A static Holstein distortion of the Hubbard model on the dimerized zigzag ladder at n = 1

Spin-½ electrons move on an infinite one-dimensional lattice with sites A, B, C and D in each cell. Each cell's bonds, with the far end's cell offset in brackets, are of three types:
  α (strong): A–B, C–D, with t = 1
  β (weak): B–C, D–A(1), with t = 0.8
  γ (second neighbours): A–C, B–D, C–A(1), D–B(1), with t = −0.2
Each site has four bonds.

  H = −Σ_bonds t T_ij + Σ_sites U d_i,

with T_ij = Σ_σ (c†_iσ c_jσ + h.c.), n_i = n_i↑ + n_i↓ and d_i = n_i↑ n_i↓. Here U = 5. There is n = 1 electron per site, and e is the ground-state energy per site. A static distortion adds u n_i to H on A and D, and subtracts it on B and C, at an elastic cost Ku² per site, with |u| ≤ 4. For which K does the minimum of Φ = e(u) + Ku² provably lie at u ≠ 0, and where?

Bounds on e, Φ and |u| are rounded outwards (lower ones down, upper ones up), and the limits on K down. Gaps come from the printed numbers.

Lower bounds come from Anderson's argument. In a symmetry-averaged state equivalent terms have equal means, so one cell of H − μ Σ n_i has the same mean as any cluster operator h with the same total coefficient for each type of term. That mean is at least the lowest level of h over all particle numbers. All sites are equivalent. At u ≠ 0 only the symmetries that keep the distortion count, so some types split. The coefficients are optimized on the sites B0 C0 D0 A1, and then on A0 B0 C0 D0 A1 B1 C1 D1, there with T_ij and S_i·S_j allowed on further pairs (S_i the spin at i), in 9 s a point. Sites are named by position, so B1 is site B of cell 1. Upper bounds are from matrix-product states of bond dimension up to 56. The gap between the two is given relative to the energy 0.4293 that the undistorted trial state gains over uncorrelated sites, filled at random so as to minimize just the on-site terms. At u = 0 these have energy 0.

At u = 0, with sites numbered from 1 as listed, the coefficients on four sites, at μ = 1.61, round to
  h = −2 T_23 − 1.6(T_12 + T_34)/2 + 0.8(T_13 + T_24)/2 + 1.01(d_1 + d_4)/2 + 18.99(d_2 + d_3)/2 + 0.1(n_1 + n_4)/2 − 6.54(n_2 + n_3)/2.
With 0, 1, 2, … electrons the lowest levels are about 0.00, −5.30, −8.17, −8.31, −8.370, −7.87, −7.24, −1.29, 7.12. The proved minimum gives e ≥ [−8.3701 + 1.61 × 4]/4 ≥ −0.4826.

At u = 2, the coefficients on four sites, at μ = 1.73, round to
  h = −2 T_23 − 0.8 T_12 − 0.8 T_34 + 0.4 T_13 + 0.4 T_24 + 9.49 d_3 + 0.51 d_4 + 1.74 d_1 + 8.26 d_2 + 0.37 n_3 + 0.17 n_4 − 1.49 n_1 − 5.97 n_2.
The levels are about 0.00, −6.64, −8.61, −9.70, −9.813, −9.51, −8.91, −4.31, 6.16. The proved minimum gives e ≥ [−9.8135 + 1.73 × 4]/4 ≥ −0.7234.

The table's other lower bounds, including all those on 8 sites, come from separate certificates that are not shown. Unless stated otherwise, what follows uses the better lower bound in each row.
u | lower bound, 4 sites | lower bound, 8 sites | upper bound | gap
0 | −0.4826 | −0.4323 | −0.4293 | 0.70%
0.25 | −0.4855 | −0.4351 | – | –
0.5 | −0.4946 | −0.4430 | −0.4397 | 0.77%
1 | −0.5327 | −0.4779 | −0.4741 | 0.89%
1.5 | −0.6046 | −0.5471 | −0.5423 | 1.1%
2 | −0.7234 | −0.6658 | −0.6601 | 1.3%
2.5 | −0.9023 | −0.8490 | −0.8441 | 1.1%
3 | −1.1477 | −1.1062 | −1.1036 | 0.61%
4 | −1.8405 | −1.8273 | – | –

The lattice distorts if some trial state has Φ below the lower bound at u = 0:
  u = 0.5: (−0.4323 + 0.4397)/0.5² proves it for K < 0.029
  u = 1: (−0.4323 + 0.4741)/1² proves it for K < 0.041
  u = 1.5: (−0.4323 + 0.5423)/1.5² proves it for K < 0.048
  u = 2: (−0.4323 + 0.6601)/2² proves it for K < 0.056
  u = 2.5: (−0.4323 + 0.8441)/2.5² proves it for K < 0.065
  u = 3: (−0.4323 + 1.1036)/3² proves it for K < 0.074
So u ≠ 0 for every K < 0.074. The bound from four sites would reach K < 0.069. If the trial energy at u = 0 were exact, the limit would be 0.074.

A symmetry reverses u, and e is concave in u since H is linear in it. So between grid points e lies above the chords of the lower bounds. At K = 0.06 the best trial state has Φ ≤ −1.1036 + 0.06 × 3² ≤ −0.5636.
range of u | slope of the chord | Φ is at least | verdict
0 to 0.25 | −0.0112 | −0.4329 | excluded
0.25 to 0.5 | −0.0316 | −0.4314 | excluded
0.5 to 1 | −0.0698 | −0.4285 | excluded
1 to 1.5 | −0.1384 | −0.4194 | excluded
1.5 to 2 | −0.2374 | −0.4259 | excluded
2 to 2.5 | −0.3664 | −0.4740 | excluded
2.5 to 3 | −0.5144 | −0.5662 | possible
3 to 4 | −0.7211 | −0.8673 | possible
Solving for the crossings, and rounding outwards, leaves 2.98 ≤ |u| ≤ 4.

At K = 0.041, u = 3 gives Φ ≤ −0.7346, which leaves 2.99 ≤ |u| ≤ 4. At K = 0.1, u = 0 gives Φ ≤ −0.4293, which leaves |u| ≤ 0.24. At K = 0.4, u = 0 gives Φ ≤ −0.4293, which leaves |u| ≤ 0.11.